How low can the lattice energy of rigid-ion Li₂WO₄ be, over all crystal structures?

Ions are modelled as classical hard spheres with central point charges: Li⁺ of radius 0.75 Å, W⁶⁺ of radius 0.6 Å and O²⁻ of radius 1.4 Å. Two ions that don't overlap have the energy Z_i Z_j/r, with r in Å, so the unit is e²/(4πε₀ Å), about 14.4 eV. The radii only define a model, which needn't reproduce a real compound. Bound E₀, the infimum of the Ewald energy per formula unit over all periodic arrangements with the composition Li₂WO₄, at any density and with any cell.

Bounds are rounded outwards (lower ones down, upper ones up), and the separate crystals' energies up. Gaps come from the printed bounds, as does the final percentage saved, which is rounded up.

Onsager spreads each charge over its ion's surface. By Newton's theorem no pair energy changes, and the total with the self-energies Z²/(2R) is a nonnegative field energy. So E₀ ≥ −(2/0.75 + 36/0.6 + 16/1.4)/2 ≈ −(2.6667 + 60 + 11.4286)/2 ≥ −37.1. Shells of like sign may overlap, since that only lowers their repulsion. So the cations' shells can grow by δ if the anions' shrink by δ. The best δ solves 2/(0.75 + δ)² + 36/(0.6 + δ)² = 16/(1.4 − δ)², and δ = 0.61 gives E₀ ≥ −(2/1.36 + 36/1.21 + 16/0.79)/2 ≈ −(1.4706 + 29.7521 + 20.2532)/2 ≥ −25.74.

The contact distances are Li–Li 1.5, Li–W 1.35, Li–O 2.15, W–W 1.2, W–O 2, O–O 2.8, and the radius ratios are 0.54 and 0.43. Each structure type (or its antitype) below has its free parameters tuned within a range and is shrunk until ions touch. Only the nearest shells are listed.
type | O around Li | O around W | touching, to 0.5% | volume (Å³) | E, at most
K₂NiF₄ (c/a = 3.14) | 1 at 2.15, 4 at 2.83 | 6 at 2.00, 16 at 4.47 | Li–O, W–O | 101 | −19.92
spinel | 6 at 2.15, 2 at 3.73 | 4 at 2.00, 12 at 3.67 | Li–O, W–O | 85.6 | −18.29
The first is I4/mmm with a = 4.001 and c/a = 3.144, Li at (0, 0, 0.33), W at (0, 0, 0), O at (0, 1/2, 0) and (0, 0, 0.159). Separate crystals, Li₂O (fluorite type, −2.343) + WO₃ (ReO₃ type, −17.907), give −20.25, which is lower.
The K₂NiF₄ type lies 5.82 above the better smearing bound. No shells overlap in it, so all of that is field energy.

More generally, replace each pair energy by a smooth h_ij(r) that is no larger beyond contact. If the matrix of Fourier transforms ĥ_ij(k) is positive semidefinite, the sum of h over all pairs and self-pairs is a sum of squares over k, so E₀ ≥ −[2h_LiLi(0) + h_WW(0) + 4h_OO(0)]/2. A semidefinite program takes h_ij as a Gaussian-smoothed pair energy plus a polynomial in r² times a Gaussian, and interval arithmetic verifies it. Its dual is the relaxed optimum, a set of neighbour shells (uncertified, and counted only above 0.02 neighbours) that no crystal need have. Gaps are relative to the best lattice energy found.
method | O touching Li | O touching W | h_LiLi(0), h_WW(0), h_OO(0) | lower bound | gap | seconds (per Gaussian width)
ionic radii | – | – | 1.333, 60.000, 2.857 | −37.1 | 83% | –
shifted radii | – | – | 0.735, 29.752, 5.063 | −25.74 | 27% | –
degree 3 | 1.67 | 10.3 | 0.564, 22.280, 5.159 | −22.03 | 8.8% | 0.2
degree 7 | 1.35 | 8.28 | 0.556, 21.859, 4.950 | −21.39 | 5.6% | 0.6
degree 15 | 1.34 | 8.18 | 0.556, 21.856, 4.929 | −21.35 | 5.4% | 1.2
degree 23 | 1.34 | 8.18 | 0.556, 21.857, 4.929 | −21.35 | 5.4% | 2.6
So −21.35 ≤ E₀ ≤ −20.25.

nearest shells | relaxed optimum | K₂NiF₄ type
Li around Li | 4.65 at 3.97, 2.7 at 4.83 | 4 at 3.47, 4 at 4.00
W around Li | 1.02 at 3.82, 0.45 at 6.05 | 4 at 3.55, 1 at 4.15
O around Li | 1.34 at 2.15, 3.96 at 4.02 | 1 at 2.15, 4 at 2.83
W around W | 10.5 at 3.68, 3.38 at 4.49 | 4 at 4.00, 4 at 5.66
O around W | 8.18 at 2.00, 26.4 at 3.87 | 6 at 2.00, 16 at 4.47
O around O | 12.3 at 2.80, 12 at 4.20 | 6 at 2.83, 2 at 3.64
Without the hard cores between like charges, the bound falls to −23.08, and the optimum has O–O pairs at 2.11.

So forming Li₂WO₄ from the separate crystals above can save at most 5.5% of their lattice energy.